Temple's bound with a proved gap for a 10-site piece of the triangular lattice in the Hubbard model

The sites, with one orbital each, lie on a triangular grid:

 1   2   3       4
   5   6   7   8   9
        10

The 15 nearest-neighbour bonds are 1–2–3, 5–6–7–8–9, 1–5, 2–5, 2–6, 3–6, 3–7, 4–8, 4–9, 6–10 and 7–10. The Hamiltonian is H = −t Σ hᵢⱼ + U Σ nᵢ↑nᵢ↓, where hᵢⱼ = Σσ (c†ᵢσ cⱼσ + h.c.) hops along a bond. Here t = 1 and U = 6, so energies are in units of t.

With five electrons and total spin 3/2, this finite lattice model has 1,848 multiplets, with energies E₀ ≤ E₁ ≤ …. We bound E₀ from both sides, using only products of the Hamiltonian with vectors.

Bounds are rounded outwards: lower ones (including Temple's ρ) down, and upper ones (the mean energies) up. Differences and percentages come from the printed numbers.

Temple's inequality says that a state with mean energy m and variance σ² gives E₀ ≥ m − σ²/(ρ − m), provided that m < ρ ≤ E₁. It follows from ⟨(H − E₀)(H − ρ)⟩ ≥ 0. A Ritz value for E₁ is an upper bound, so it can't serve as ρ. But the repulsion is positive, so no level Eⱼ falls as U grows, and at U = 0 all are known. The one-electron levels are −3.445, −2.179, −1.508, −0.202, 0.339, 0.766, 1, 1.344, 1.856 and 2.029. Listing their occupations from the lowest up, the free quartets begin:

level | occupations | energy
E₀ | 2111 | −10.779
E₁ | 21101 | −10.238
E₂ | 211001 | −9.811
E₃ | 2110001 | −9.577
E₄ | 1211 | −9.513
E₅ | 21100001 | −9.233
E₆ | 12101 | −8.972

The free E₁ gives ρ = −10.238, but at U = 6 the best trial state has m = −9.3044025, which is above it. So start from E₆ ≥ −8.973 and raise U in steps, with the start and the steps planned from the numerical low spectrum up to the final U. Eⱼ ≥ x means that at most j levels lie below x, so finding i of them in a window under x leaves at most j − i below the window, there and at all larger U. Residuals verify each value to 10⁻⁴ (0.05 s in all, without the planning).

U | known | eigenvalues found below that | conclusion
0.65 | E₆ ≥ −8.973 | −8.9877 | E₅ ≥ −8.988
1.85 | E₅ ≥ −8.988 | −8.9922 | E₄ ≥ −8.993
2.4 | E₄ ≥ −8.993 | −9.0057, −9.0975 | E₂ ≥ −9.098
4.5 | E₂ ≥ −9.098 | −9.1136 | E₁ ≥ −9.114

So ρ = −9.114 is valid at U = 6, whereas such a chain from E₄ or E₅ is estimated to end near −9.56 or −9.36. The trial states are Lanczos vectors grown from the free ground quartet, which has Σ⟨nᵢ↑nᵢ↓⟩ = 0.01716 + 0.07020 + 0.09141 + 2×0.00113 + 0.04532 + 0.08368 + 0.05299 + 0.00743 + 0.03814 = 0.40859, and so m ≈ −10.779 + 6×0.40859. The tridiagonal matrix begins with −8.33, 0.39, 0.29, −2.24, −0.40 on its diagonal and 2.95, 2.29, 3.93, 3.13 beside it. Lehmann's bound is Temple's for the vector of the same Krylov space that makes it highest. Widths are shares of the 0.978 that m gains in all.

Lanczos steps | m ≥ E₀ | σ² | ρ − m | Temple | width | Lehmann | width
0 | −8.326 | 8.70 | −0.788 | no bound | – | no bound | –
1 | −9.231 | 0.450 | 0.117 | −13.1 | 396% | −13.0 | 385%
2 | −9.280 | 0.0834 | 0.166 | −9.79 | 52% | −9.71 | 44%
3 | −9.2959 | 0.0282 | 0.1819 | −9.46 | 17% | −9.41 | 12%
4 | −9.2999 | 0.0105 | 0.1859 | −9.357 | 5.8% | −9.337 | 3.8%
6 | −9.3031 | 0.00400 | 0.1891 | −9.325 | 2.2% | −9.3126 | 0.97%
8 | −9.30413 | 0.000986 | 0.19013 | −9.3094 | 0.54% | −9.3067 | 0.26%
10 | −9.30435 | 0.000210 | 0.19035 | −9.3055 | 0.12% | −9.30494 | 0.060%
12 | −9.304394 | 0.000036 | 0.190394 | −9.30459 | 0.020% | −9.30451 | 0.012%
15 | −9.3044025 | 0.0000047 | 0.1904025 | −9.304428 | 0.0026% | −9.304414 | 0.0012%

Taking E₀ ≈ −9.3044025, after three steps the upper bound is off by 0.0085 and Temple's by 0.16. The inequality allows the admixed states to sit at ρ, 0.190 above E₀, while their typical excitation energy σ²/(m − E₀) is 0.0282/0.0085 ≈ 3.3. The numerical E₁ ≈ −8.914 in place of ρ would narrow Temple's last bracket by a factor of 2.05. Temple's last bound is −9.304428, and Lehmann's best gives −9.304414 ≤ E₀ ≤ −9.3044025. This quartet is nondegenerate, with the next at least 0.1904025 higher.